Bounds on the magnetization curve of the spin-3/2 Heisenberg antiferromagnet on a four-coordinated hexagonal net, J = (1/3, 1)

Spins 3/2 sit on an infinite four-coordinated hexagonal net. Its 3D cell has six sites (A1 to A6), and A4(0,0,1) is A4 shifted by (0,0,1) cells. Each cell's twelve bonds form two symmetry classes:
class 1, J₁ = 1/3: A1–A5, A1–A6, A2–A3, A2–A4, A3–A4(0,0,1), A5–A6(0,0,−1) (making chains)
class 2, J₂ = 1: A1–A2, A1–A4(0,−1,1), A2–A6(−1,0,−1), A3–A5, A3–A6(0,1,0), A4–A5(−1,0,0) (making chains)
H = Σ J Sᵢ·Sⱼ − h Σ Sᶻᵢ counts each bond once, with ħ = 1. Bound the ground-state energy per site e at every h ≥ 0, and the field h* at which all spins become polarized.

Decimal bounds and ranges are rounded outwards (lower ends down, upper ends up). Gaps come from the rounded bounds.

Let c₁, c₂ be the mean of ⟨S·S⟩ over each class, and m that of ⟨Sᶻ⟩. Then e = (1/3)c₁ + c₂ − hm. A piece with total spin T has Tᶻ ≤ T, so any rising line under its levels, plotted against T, is an operator inequality in Tᶻ. Averaged over the piece's symmetry copies, it holds for these means in any state. S₁, S₂, … are a piece's spins as listed, and a sum of spins shares its letter with its quantum number.

The bond A1–A5 has levels −15/4, −11/4, −3/4, 9/4 at T = 0, 1, 2, 3, so c₁ ≥ max[−15/4, 2m − 15/4, 4m − 19/4, 6m − 27/4].
The bond A1–A2 likewise gives c₂ ≥ max[−15/4, 2m − 15/4, 4m − 19/4, 6m − 27/4].
(a) On the square {A1, A3, A2, A5} (opposite corners first), K = S₁+S₂, L = S₃+S₄ and T = K+L give K·L = (1/2)T(T+1) − (1/2)L(L+1) − (1/2)K(K+1). Its lowest level for each T is −12, −11, −9, −6, −2, 3, 9 at T = 0, 1, 2, 3, 4, 5, 6, and Tᶻ averages to 4m. So
  2c₁ + 2c₂ ≥ max[−12, 4m − 12, 8m − 13, 12m − 15, 16m − 18, 20m − 22, 24m − 27].
(b) On the two-arm star {A1, A2, A4(0,−1,1)}, K = S₂+S₃ and T = S₁+K give S₁·K = (1/2)T(T+1) − (1/2)K(K+1) − 15/8. Its lowest level for each T is −9/2, −6, −7/2, 0, 9/2 at T = 1/2, 3/2, 5/2, 7/2, 9/2, and Tᶻ averages to 3m. So
  2c₂ ≥ max[−6, (15/2)m − 39/4, (21/2)m − 49/4, (27/2)m − 63/4].
(c) On the three-arm star {A1, A2, A5, A4(0,−1,1)}, K = S₂+S₃+S₄ and T = S₁+K give S₁·K = (1/2)T(T+1) − (1/2)K(K+1) − 15/8. Its lowest level for each T is −15/4, −21/4, −27/4, −33/4, −17/4, 3/4, 27/4 at T = 0, 1, 2, 3, 4, 5, 6, and Tᶻ averages to 4m. So
  c₁ + 2c₂ ≥ max[−33/4, 16m − 81/4, 20m − 97/4, 24m − 117/4].

Minimizing e under these, with c₁ ≤ 9/4, c₂ ≤ 9/4 and |m| ≤ 3/2, gives a broken line:
h | optimal c₁, c₂ | optimal m | e ≥
0 to 4/3 | −9/4, −3 | 5/16 | −15/4 − (5/16)h
4/3 to 8/3 | −2, −3 | 3/8 | −11/3 − (3/8)h
8/3 to 14/3 | −7/4, −11/4 | 1/2 | −10/3 − (1/2)h
14/3 to 16/3 | −5/4, −7/4 | 3/4 | −13/6 − (3/4)h
16/3 to 22/3 | −1/4, −3/4 | 1 | −5/6 − h
22/3 to 8 | 3/4, 3/4 | 5/4 | 1 − (5/4)h
above 8 | 9/4, 9/4 | 3/2 | 3 − (3/2)h
As e is concave in h, and its slope is at least −3/2, only the corners need proof, each by a positive combination of the inequalities. For example:
  h = 0: e = (1/3)c₂ + (1/3)(c₁ + 2c₂) ≥ −1 − 11/4 = −15/4
  h = 14/3: e = (2/3)(c₂ − 4m) + (1/3)(c₁ + c₂ − 6m) ≥ −19/6 − 5/2 = −17/3
  h = 8: e = (1/3)(c₁ − 6m) + (c₂ − 6m) ≥ −9/4 − 27/4 = −9

Trial states give upper bounds. In the cone state the spins have azimuth 0° at A1, 180° at A2, 0° at A3, 0° at A4, 180° at A5, 180° at A6, advancing by 0°, 0° and 180° per cell along the axes, and one polar angle θ. So e ≤ −3 sin²θ + 3 cos²θ − (3/2)h cos θ, which is least at cos θ = (1/8)h, up to 1.
State 1 has all spins up: c₁ = 9/4, c₂ = 9/4 and m = 3/2, so e ≤ 3 − (3/2)h.

The pieces are added one at a time below. Gaps are relative to 3.000, the size of the trial energy at h = 0. The last column is what the inequalities allow once e is at most the trial energy, before that is rounded.
h | e ≥ from bonds | with (a) | with (b) | with (c) | e ≤ | gap | m over its saturated value
0 | −5.000 | −4.500 | −4.000 | −3.750 | −3.000 (cone) | 25% | ≤ 0.39
2 | −5.000 | −4.500 | −4.417 | −4.417 | −3.375 (cone) | 35% | ≤ 0.56
4 | −5.667 | −5.334 | −5.334 | −5.334 | −4.500 (cone) | 28% | 0.12 to 0.74
6 | −7.000 | −6.834 | −6.834 | −6.834 | −6.375 (cone) | 15% | 0.35 to 0.88

Above h = 8 the lower bound equals the polarized state's energy, so h* ≤ 8. The cone is lower than that state up to h = 8. So h* = 8 exactly.